Glauber dynamics of the Ising antiferromagnet in a field on the diamond chain

Every site of the diamond chain (each hub site has 4 slanted bonds; each side site has 2 slanted bonds and 1 vertical bond) has a spin + or −. A configuration's weight has a factor 5/6 per slanted bond with equal spins, 1/6 per vertical bond with equal spins and 2 per +. At rate 1 each site is redrawn given the rest. Bound the generator's least nonzero decay rate Δ, for all large periodic systems whose length is a multiple of 6 cells.

All bounds and ranges are rounded outwards (lower limits down, upper ones up). The percentage width comes from the printed bounds.

Dobrushin's bound. A one-site difference between two coupled copies heals at rate 1. It spreads to a neighbour no faster than its influence, the total variation by which it changes that neighbour's law. So Δ ≥ 1 − Σ influence. Throughout, outside neighbours are treated as independent, even if shared or adjacent, which only adds cases. A site's law, as one neighbour (the partner) changes, with one row for each value of its odds:
other neighbours | odds +:− without the partner | P(+) if the partner is +, − | influence (decimals rounded up)
hub site, slanted bond:
slanted +++ | 125:108 | 625/1273, 25/43 | 0.0905
slanted ++− | 5:3 | 25/43, 2/3 | 11/129
slanted +−− | 12:5 | 2/3, 72/97 | 22/291
slanted −−− | 432:125 | 72/97, 2592/3217 | 0.0635
side site, slanted bond:
slanted +, vertical + | 5:18 | 25/133, 1/4 | 33/532
slanted +, vertical − | 10:1 | 25/28, 12/13 | 11/364
slanted −, vertical + | 2:5 | 1/4, 12/37 | 11/148
slanted −, vertical − | 72:5 | 12/13, 432/457 | 132/5941
side site, vertical bond:
slanted ++ | 25:18 | 25/133, 25/28 | 375/532
slanted +− | 2:1 | 1/4, 12/13 | 35/52
slanted −− | 72:25 | 12/37, 432/457 | 0.6210
With the largest influences rounded up, weighting hub and side sites 2:5 multiplies each term by the neighbour's weight over the site's, and 1 − max(10·11/148, (4/5)·0.0905 + 1·375/532) gives Δ ≥ 0.222.

Pairs. Minus the generator is a sum H of projectors hₓ = 1 − (conditional average over site x), which commute unless adjacent, so H² ≥ H + Σ{h,h′} over bonds. Also {h,h′} ≥ −c(th + h′/t) for any t > 0, with c the two sites' maximal correlation given the rest. The largest distinct values:
bond | their odds without each other | joint weights | c²
slanted | 125:108, 5:18 | [[625,2700], [648,1944]] | 534600²/(3325·2592·1273·4644) = 0.00561
slanted | 125:108, 2:5 | [[625,1875], [648,1350]] | 371250²/(2500·1998·1273·3225) = 0.00672
slanted | 5:3, 2:5 | [[50,150], [36,75]] | 1650²/(200·111·86·225) = 0.00634
slanted | 12:5, 2:5 | [[24,72], [12,25]] | 264²/(96·37·36·97) = 0.00562
vertical | 25:18, 25:18 | [[625,2700], [2700,324]] | 7087500²/(3325·3024·3325·3024) = 140625/283024
vertical | 25:18, 2:1 | [[25,75], [108,9]] | 7875²/(100·117·133·84) = 1875/3952
vertical | 25:18, 72:25 | [[300,625], [1296,75]] | 787500²/(925·1371·1596·700) = 140625/321271
vertical | 2:1, 2:1 | [[4,12], [12,1]] | 140²/(16·13·16·13) = 1225/2704
So c ≤ 0.082 on slanted bonds and 375/532 on vertical bonds. Then weighting hub and side sites 3:7 multiplies each term by the neighbour's weight over the site's, and 1 − max((28/3)·0.082, (6/7)·0.082 + 1·375/532) gives Δ ≥ 0.224.

The coefficient of h may depend on the other sites, which h leaves alone. An exact check shows {h,h′} + ah + a′h′ ≥ 0 with these a, listed by the site's odds without its partner, for partner +, −:
hub site, slanted bond: 125:108 → 0.19, 0.19; 5:3 → 0.19, 0.2; 12:5 → 0.18, 0.2; 432:125 → 0.16, 0.19
side site, slanted bond: 5:18 → 0.02, 0.05; 10:1 → 0.01, 0.03; 2:5 → 0.02, 0.06; 72:5 → 0.01, 0.04
side site, vertical bond: 25:18 → 0.71, 0.71; 72:25 → 0.62, 0.67; 2:1 → 0.67, 0.71
Over its bonds, a site's a add up, for example, to 2·0.2 + 2·0.18 = 0.76 amid slanted ++−− (hub); 3·0.2 + 0.16 = 0.76 amid slanted +−−− (hub); 2·0.02 + 0.71 = 0.75 amid slanted ++, vertical + (side); 2·0.01 + 0.71 = 0.73 amid slanted ++, vertical − (side); 0.05 + 0.02 + 0.67 = 0.74 amid slanted +−, vertical + (side); 0.03 + 0.01 + 0.71 = 0.75 amid slanted +−, vertical − (side); 2·0.06 + 0.62 = 0.74 amid slanted −−, vertical + (side). The largest possible sum is 0.76, so Δ ≥ 0.24.

Clusters. A semidefinite program shares the products in H² among the bonds and the connected sets of k sites, so that each set's Σb{h,h′} + Σah is ≥ 0 for every boundary. Then Δ ≥ 1 − Σa, summed over the sets that contain a site.
k | shapes | boundary cases | Δ ≥ (each a constant) | Δ ≥ (each a depends on the neighbours) | unknowns in the latter | seconds
2 | 2 | 22 | 0.225 | 0.270 | 22 | 0.03
3 | 3 | 81 | 0.302 | 0.314 | 76 | 0.2
4 | 3 | 148 | 0.311 | 0.317 | 114 | 1
5 | 5 | 364 | 0.312 | 0.318 | 189 | 19
Without the positive products of non-neighbours, k = 5 gives 0.316.

Upper bound. Δ ≤ ⟨H²⟩/⟨H⟩ for any test function. Take Σεₓuₓ, with u = 1, −1 on +, − and ε having phases in multiples of π/3 whose differences have mean cosine 0 on slanted bonds and −1 on vertical bonds (averaging over the pattern's symmetric images gives every such bond that mean), of size 1:4 on hub and side sites. With dₓ = hₓuₓ, the ratio is 1 + 2Σ_bonds Re(ε*ε′)⟨dd′⟩/Σ_sites |ε|²⟨d²⟩. Each average lies between its extremes over all boundary conditions of a surrounding patch:
patch | ⟨d²⟩ hub | ⟨d²⟩ side | ⟨dd′⟩ slanted | ⟨dd′⟩ vertical | Δ ≤
6 sites (0.02 s) | 0.897 to 0.904 | 0.527 to 0.536 | 0.0436 to 0.0447 | 0.359 to 0.362 | 0.364
10 sites (0.03 s) | 0.8995 to 0.9004 | 0.53137 to 0.53145 | 0.04409 to 0.04415 | 0.36063 to 0.36065 | 0.356
14 sites (0.06 s) | 0.899926 to 0.899934 | 0.531414 to 0.531417 | 0.044118 to 0.044122 | 0.360641 to 0.360642 | 0.356
20 sites (0.9 s) | 0.89993 to 0.899931 | 0.531414 to 0.531415 | 0.04412 to 0.044121 | 0.360641 to 0.360642 | 0.356
Per cell, the last is 1 + (−32·0.360641)/(0.899931 + 32·0.531415). So 0.318 ≤ Δ ≤ 0.356, a width of 11% of the upper bound.